Bazley against Temple for masses 1.2, 1 and 5 and charges −3/2, −1 and 10

In the 3D continuum (ħ = 1), three particles with masses 1.2, 1 and 5 and charges −3/2, −1 and 10 have
H = 5p₁²/12 + p₂²/2 + p₃²/10 + 3/(2r₁₂) − 15/r₁₃ − 10/r₂₃.
E is the bottom of the spectrum at zero total momentum.

Final and intermediate bounds are rounded outwards (lower ones down, upper ones up), with the masses around a fixed centre rounded up. Gaps come from the printed bounds.

1. Bazley's projection. Since p₃² = (p₁ + p₂)² = p₁²/3 − p₂²/2 + (3/2)((2/3)p₁ + p₂)², the kinetic energy is at least that of masses 10/9 and 10/9 around a fixed centre. Without 3/(2r₁₂) the ground state is exp(−50r₁₃/3 − 100r₂₃/9), at −125 − 500/9 = −1625/9, and the next level is 125/3 higher. That alone gives E ≥ −180.556. The bare ground state has ⟨r₁₂⟩ = 3/(100/3) + 3/(200/9) − (3·(50/3)² + 7·(50/3)·(100/9) + 3·(100/9)²)/(2·(250/9)³) = 0.16668, so by Cauchy–Schwarz 3/(2r₁₂) is at least (3/2)/0.16668 times its projector. That lifts this one state and leaves the next level where it is.
E ≥ −1625/9 + min((3/2)/0.16668, 125/3) ≥ −171.557. It also shows that H's second level is at least −138.889.

2. Unscreened exponents. For ψ = exp(−14.5r₁₃ − 8.33r₂₃),
Hψ/ψ = −1408711/9375 − 1/(60r₁₃) − 0.004/r₂₃ + 3/(2r₁₂) − 24.157·cos θ, with θ the angle at 3.
1/r₁₃ has mean and standard deviation 14.5, and 1/r₂₃ has 8.33; cos θ has mean 0 and variance 1/3. These are independent. Particle 2's cloud has the potential 1/r − (8.33 + 1/r)e^(−16.66r), and ⟨1/r₁₂²⟩ = ∫k dk/((1 + k²/841)(1 + k²/277.5556))².
⟨1/r₁₂⟩ = 14.5·8.33·(14.5² + 3·14.5·8.33 + 8.33²)/22.83³ ≈ 6.51668
⟨1/r₁₂²⟩ = 2·120.785²·279.6389/140.8611² − 8·120.785⁴·ln(14.5/8.33)/140.8611³ ≈ 73.5399, so Var(1/r₁₂) ≈ 31.073
⟨1/(r₁₂r₁₃)⟩ = 14.5²·8.33·31.16/22.83² ≈ 104.705, so their covariance is about 10.213
⟨1/(r₁₂r₂₃)⟩ = 8.33²·14.5·37.33/22.83² ≈ 72.0616, so their covariance is about 17.778
⟨cos θ/r₁₂⟩ = 120.785²/22.83³ ≈ 1.2261
H's mean is −1408711/9375 − (1/60)·14.5 − 0.004·8.33 + (3/2)·6.51668, between −140.763 and −140.762, so E ≤ −140.762. Its variance, about ((1/60)·14.5)² + (0.004·8.33)² + 24.157²/3 + (9/4)·31.073 − 0.05·10.213 − 0.012·17.778 − 72.471·1.2261, is at most 175.0.
Temple's inequality, mean − variance/(second level − mean), gives E ≥ −140.763 − 175.0/(140.762 − 138.889) ≥ −234.196.

3. Screened exponents. For ψ = exp(−14.3r₁₃ − 7.6r₂₃),
Hψ/ψ = −168371/1200 − 67/(300r₁₃) − 0.88/r₂₃ + 3/(2r₁₂) − 21.736·cos θ.
1/r₁₃ has mean and standard deviation 14.3, and 1/r₂₃ has 7.6.
⟨1/r₁₂⟩ = 14.3·7.6·(14.3² + 3·14.3·7.6 + 7.6²)/21.9³ ≈ 6.08708
⟨1/r₁₂²⟩ = 2·108.68²·262.25/146.73² − 8·108.68⁴·ln(14.3/7.6)/146.73³ ≈ 64.4256, so Var(1/r₁₂) ≈ 27.373
⟨1/(r₁₂r₁₃)⟩ = 14.3²·7.6·29.5/21.9² ≈ 95.5915, so their covariance is about 8.5463
⟨1/(r₁₂r₂₃)⟩ = 7.6²·14.3·36.2/21.9² ≈ 62.3424, so their covariance is about 16.081
⟨cos θ/r₁₂⟩ = 108.68²/21.9³ ≈ 1.1245
H's mean is −168371/1200 − (67/300)·14.3 − 0.88·7.6 + (3/2)·6.08708, between −141.061 and −141.060, so E ≤ −141.060. Its variance, about ((67/300)·14.3)² + (0.88·7.6)² + 21.736²/3 + (9/4)·27.373 − 0.67·8.5463 − 2.64·16.081 − 65.208·1.1245, is at most 152.5.
Temple's inequality gives E ≥ −141.061 − 152.5/(141.060 − 138.889) ≥ −211.306.

Result: −171.557 ≤ E ≤ −141.060. Relative to the trial state's total binding, 141.060, the gaps are 28.0% (no repulsion), 21.6% (Bazley), 66.0% (Temple, unscreened exponents) and 49.8% (Temple, screened exponents). A large basis gives −141.564 (uncertified), 29.993 above the lower bound and 0.504 below the upper. By Eckart's inequality, the ground state's weight in exp(−14.3r₁₃ − 7.6r₂₃) is at least (141.060 − 138.889)/(171.557 − 138.889) ≥ 0.06.

Second case. Three particles with masses 1.2, 1 and 5 and charges −1, −1 and 20 have
H = 5p₁²/12 + p₂²/2 + p₃²/10 + 1/r₁₂ − 20/r₁₃ − 20/r₂₃.

1. Bazley's projection. Since p₃² = (p₁ + p₂)² = p₁²/10 − p₂²/9 + (10/9)(0.9p₁ + p₂)², the kinetic energy is at least that of masses 1.18 and 1.03 around a fixed centre. Without 1/r₁₂ the ground state is exp(−23.6r₁₃ − 20.6r₂₃), at −236 − 206 = −442, and the next level is 309/2 higher. That alone gives E ≥ −442. The bare ground state has ⟨r₁₂⟩ = 3/47.2 + 3/41.2 − (3·23.6² + 7·23.6·20.6 + 3·20.6²)/(2·44.2³) ≤ 0.09963, so by Cauchy–Schwarz 1/r₁₂ is at least 1/0.09963 times its projector.
E ≥ −442 + min(1/0.09963, 309/2) ≥ −431.97. It also shows that H's second level is at least −287.5.

2. Unscreened exponents. For ψ = exp(−19.4r₁₃ − 16.7r₂₃),
Hψ/ψ = −27134/75 + 7/(150r₁₃) + 0.04/r₂₃ + 1/r₁₂ − 64.796·cos θ, with θ the angle at 3.
1/r₁₃ has mean and standard deviation 19.4, and 1/r₂₃ has 16.7; cos θ has mean 0 and variance 1/3. These are independent. Particle 2's cloud has the potential 1/r − (16.7 + 1/r)e^(−33.4r), and ⟨1/r₁₂²⟩ = ∫k dk/((1 + k²/1505.44)(1 + k²/1115.56))².
⟨1/r₁₂⟩ = 19.4·16.7·(19.4² + 3·19.4·16.7 + 16.7²)/36.1³ ≈ 11.20559
⟨1/r₁₂²⟩ = 2·323.98²·655.25/97.47² − 8·323.98⁴·ln(19.4/16.7)/97.47³ ≈ 214.5380, so Var(1/r₁₂) ≈ 88.973
⟨1/(r₁₂r₁₃)⟩ = 19.4²·16.7·52.8/36.1² ≈ 254.6475, so their covariance is about 37.259
⟨1/(r₁₂r₂₃)⟩ = 16.7²·19.4·55.5/36.1² ≈ 230.4163, so their covariance is about 43.283
⟨cos θ/r₁₂⟩ = 323.98²/36.1³ ≈ 2.2311
H's mean is −27134/75 + (7/150)·19.4 + 0.04·16.7 + 11.20559, between −349.01 and −349.00, so E ≤ −349.00. Its variance, about ((7/150)·19.4)² + (0.04·16.7)² + 64.796²/3 + 88.973 + (7/75)·37.259 + 0.08·43.283 − 129.592·2.2311, is at most 1208.
Temple's inequality, mean − variance/(second level − mean), gives E ≥ −349.01 − 1208/(349.00 − 287.5) ≥ −368.66.

3. Screened exponents. For ψ = exp(−19r₁₃ − 16.4r₂₃),
Hψ/ψ = −521839/1500 − 11/(30r₁₃) − 0.32/r₂₃ + 1/r₁₂ − 62.32·cos θ.
1/r₁₃ has mean and standard deviation 19, and 1/r₂₃ has 16.4.
⟨1/r₁₂⟩ = 19·16.4·(19² + 3·19·16.4 + 16.4²)/35.4³ ≈ 10.99095
⟨1/r₁₂²⟩ = 2·311.6²·629.96/92.04² − 8·311.6⁴·ln(19/16.4)/92.04³ ≈ 206.3897, so Var(1/r₁₂) ≈ 85.589
⟨1/(r₁₂r₁₃)⟩ = 19²·16.4·51.8/35.4² ≈ 244.7227, so their covariance is about 35.895
⟨1/(r₁₂r₂₃)⟩ = 16.4²·19·54.4/35.4² ≈ 221.8368, so their covariance is about 41.585
⟨cos θ/r₁₂⟩ = 311.6²/35.4³ ≈ 2.1887
H's mean is −521839/1500 − (11/30)·19 − 0.32·16.4 + 10.99095, between −349.12 and −349.11, so E ≤ −349.11. Its variance, about ((11/30)·19)² + (0.32·16.4)² + 62.32²/3 + 85.589 − (11/15)·35.895 − 0.64·41.585 − 124.64·2.1887, is at most 1131.
Temple's inequality gives E ≥ −349.12 − 1131/(349.11 − 287.5) ≥ −367.48.

Result: −367.48 ≤ E ≤ −349.11. Relative to the trial state's total binding, 349.11, the gaps are 26.6% (no repulsion), 23.7% (Bazley), 5.6% (Temple, unscreened exponents) and 5.3% (Temple, screened exponents). A large basis gives −351.04 (uncertified). By Eckart's inequality, the ground state's weight in exp(−19r₁₃ − 16.4r₂₃) is at least (349.11 − 287.5)/(367.48 − 287.5) ≥ 0.77.